Ground-state bootstrap of a circuit of six Josephson junctions on three islands

Superconducting islands 1, 2 and 3 and the ground, 0, are joined by the junctions 1–0 (area 0.5), 1–2 (flux phase π), 1–3 (flux phase π), 2–0 (area 0.5), 2–3 (flux phase π) and 3–0 (two pairs at a time). A junction of the default area, 1, has capacitance C and Josephson energy 10, in units of e²/2C. H = 4nᵀc⁻¹n + V, where c is the capacitance matrix in units of C, nⱼ = −i ∂/∂φⱼ counts Cooper pairs, with no cut-off, and
  V = −5 cos φ₁ − 5 cos φ₂ + 10 cos(φ₁ − φ₃) + 10 cos(φ₁ − φ₂) + 10 cos(φ₂ − φ₃) − 10 cos 2φ₃.
Bound the ground energy E₀ on both sides.

Bounds, including derived ones, are rounded outwards (lower ones down, upper ones up). Gaps and growth factors come from the printed numbers.

Here c = [2.5, −1, −1; −1, 2.5, −1; −1, −1, 3], so the charging energy is (104n₁² + 128n₁n₂ + 112n₁n₃ + 104n₂² + 112n₂n₃ + 84n₃²)/35. The ground state is invariant under (φ₁, φ₂, φ₃) → (−φ₁, −φ₂, −φ₃) and (φ₁, φ₂) → (φ₂, φ₁). For an angle θ, write i[H, θ] = 2κm with [θ, m] = i, and V′ = i[m, V]. The stationarity of m sin tθ is the recursion 2κt⟨m cos tθ m⟩ = ⟨V′ sin tθ⟩ − ½κt³⟨cos tθ⟩. For instance, at t = 1:
  θ = φ₁: κ = 104/35, m = (13n₁ + 8n₂ + 7n₃)/13, V′ = (65 sin φ₁ + 40 sin φ₂ − 60 sin(φ₁ − φ₃) − 50 sin(φ₁ − φ₂) − 10 sin(φ₂ − φ₃) + 140 sin 2φ₃)/13
    ⟨m cos θ m⟩ = (2275 − 1352⟨cos φ₁⟩ − 1750⟨cos φ₂⟩ − 2100⟨cos φ₃⟩ − 2275⟨cos 2φ₁⟩ − 1400⟨cos(φ₁ + φ₂)⟩ + 1400⟨cos(φ₁ − φ₂)⟩ + 2100⟨cos(2φ₁ − φ₃)⟩ + 1750⟨cos(2φ₁ − φ₂)⟩ + 350⟨cos(φ₁ + φ₂ − φ₃)⟩ − 4900⟨cos(φ₁ + 2φ₃)⟩ + 4900⟨cos(φ₁ − 2φ₃)⟩ − 350⟨cos(φ₁ − φ₂ + φ₃)⟩)/5408
  θ = φ₁ − φ₃: κ = 76/35, m = (12n₁ + 2n₂ − 7n₃)/19, V′ = (60 sin φ₁ + 10 sin φ₂ − 190 sin(φ₁ − φ₃) − 100 sin(φ₁ − φ₂) − 90 sin(φ₂ − φ₃) − 140 sin 2φ₃)/19
    ⟨m cos θ m⟩ = (−3325 + 1050⟨cos φ₃⟩ + 2450⟨cos(φ₁ + φ₃)⟩ − 722⟨cos(φ₁ − φ₃)⟩ − 1575⟨cos(φ₁ − φ₂)⟩ − 1750⟨cos(φ₂ − φ₃)⟩ − 1050⟨cos(2φ₁ − φ₃)⟩ − 175⟨cos(φ₁ + φ₂ − φ₃)⟩ + 175⟨cos(φ₁ − φ₂ − φ₃)⟩ + 3325⟨cos(2φ₁ − 2φ₃)⟩ + 1750⟨cos(2φ₁ − φ₂ − φ₃)⟩ + 1575⟨cos(φ₁ + φ₂ − 2φ₃)⟩ − 2450⟨cos(φ₁ − 3φ₃)⟩)/2888

For a real periodic F, H is the local energy ε = (H exp F)/exp F plus a positive form in the operators ∂ⱼ − ∂ⱼF. Take
  F = 0.56 cos φ₁ + 0.56 cos φ₂ − 1.16 cos(φ₁ − φ₃) − cos(φ₁ − φ₂) − 1.16 cos(φ₂ − φ₃) + 0.54 cos 2φ₃
  ∂₁F = −0.56 sin φ₁ + 1.16 sin(φ₁ − φ₃) + sin(φ₁ − φ₂)
  ∂₂F = −0.56 sin φ₂ − sin(φ₁ − φ₂) + 1.16 sin(φ₂ − φ₃)
  ∂₃F = −1.16 sin(φ₁ − φ₃) − 1.16 sin(φ₂ − φ₃) − 1.08 sin 2φ₃
  ε = (−139918 − 58975 cos φ₁ − 58975 cos φ₂ + 38976 cos φ₃ + 10192 cos 2φ₁ + 12544 cos(φ₁ + φ₂) + 21924 cos(φ₁ + φ₃) + 134650 cos(φ₁ − φ₃) + 125930 cos(φ₁ − φ₂) + 10192 cos 2φ₂ + 21924 cos(φ₂ + φ₃) + 134650 cos(φ₂ − φ₃) − 105350 cos 2φ₃ − 19488 cos(2φ₁ − φ₃) − 14000 cos(2φ₁ − φ₂) − 6496 cos(φ₁ + φ₂ − φ₃) + 21168 cos(φ₁ + 2φ₃) − 21168 cos(φ₁ − 2φ₃) + 3248 cos(φ₁ − φ₂ + φ₃) + 3248 cos(φ₁ − φ₂ − φ₃) − 14000 cos(φ₁ − 2φ₂) − 19488 cos(2φ₂ − φ₃) + 21168 cos(φ₂ + 2φ₃) − 21168 cos(φ₂ − 2φ₃) + 31958 cos(2φ₁ − 2φ₃) + 29000 cos(2φ₁ − φ₂ − φ₃) + 25000 cos(2φ₁ − 2φ₂) + 30276 cos(φ₁ + φ₂ − 2φ₃) − 21924 cos(φ₁ − 3φ₃) + 29000 cos(φ₁ − 2φ₂ + φ₃) + 31958 cos(2φ₂ − 2φ₃) − 21924 cos(φ₂ − 3φ₃) + 30618 cos 4φ₃)/21875
A sum of squares proves ε ≥ −20.9, so E₀ ≥ −20.9.

At level L, an operator O combines products of up to L of V's exponentials, and of up to L − 1 with one nⱼ. Every state has ⟨O†O⟩ ≥ 0, and the ground state is stationary and has ⟨O†[H, O]⟩ ≥ 0 too. The least and greatest ⟨H⟩ that they allow bound E₀, by exactly checked semidefinite duals. The gap is from the lower bound to the best trial energy, relative to the zero-point energy, E₀ − min V ≈ 12.0.

L | operators | lower, from ⟨O†O⟩ alone | lower | upper | gap | seconds
1 | 16 | −21.42 | −20.76 | none | 0.12 | 0.2
2 | 108 | −19.334 | −19.293 | −9.59 | 0.0016 | 13

Trial states give E₀ ≤ −16.77 (a product state) and E₀ ≤ −19.274 (all |nⱼ| ≤ 13). With constraints left out at level 2:

restriction | lower | distance from the best trial energy grows by
⟨O†[H, O]⟩ ≥ 0 only at level 1, stationarity kept | −19.331 | ×3.0
no new operator uses φ₁ − φ₂ | −19.327 | ×2.8
no new operator uses 2φ₃ | −19.345 | ×3.7

The constraints bound other means too. The last two columns are uncertified.

mean of | certified at level 2, with ⟨H⟩ ≤ the trial energy | an optimum of ⟨O†O⟩ ≥ 0 at level 1 | product state
cos φ₁ | [0.683, 0.698] | 0.62 | 0.71
cos(φ₁ − φ₂) | [0.306, 0.347] | 0.040 | 0.40
cos(φ₁ − φ₃) | [−0.721, −0.706] | −0.64 | −0.65
n₁² | [0.549, 0.579] | 0.46 | 0.50

The mean of 10 cos(φ₁ − φ₂) is provably positive, so that term is frustrated. O = −0.3 sin φ₁ + 0.3 sin φ₂ + 0.8 sin(φ₁ − φ₃) − sin(φ₁ − φ₂) − 0.8 sin(φ₂ − φ₃) has zero mean, ⟨O[H, O]⟩ ≤ 4.627 and ⟨O²⟩ ≥ 3.444, so E₁ − E₀ ≤ 1.344 (diagonalization gives 1.131). The harmonic approximation min V + ½Σω, with min V ≈ −31.25 and ω ≈ 4.47, 7.75, 14.70, gives −17.79, which is provably too high.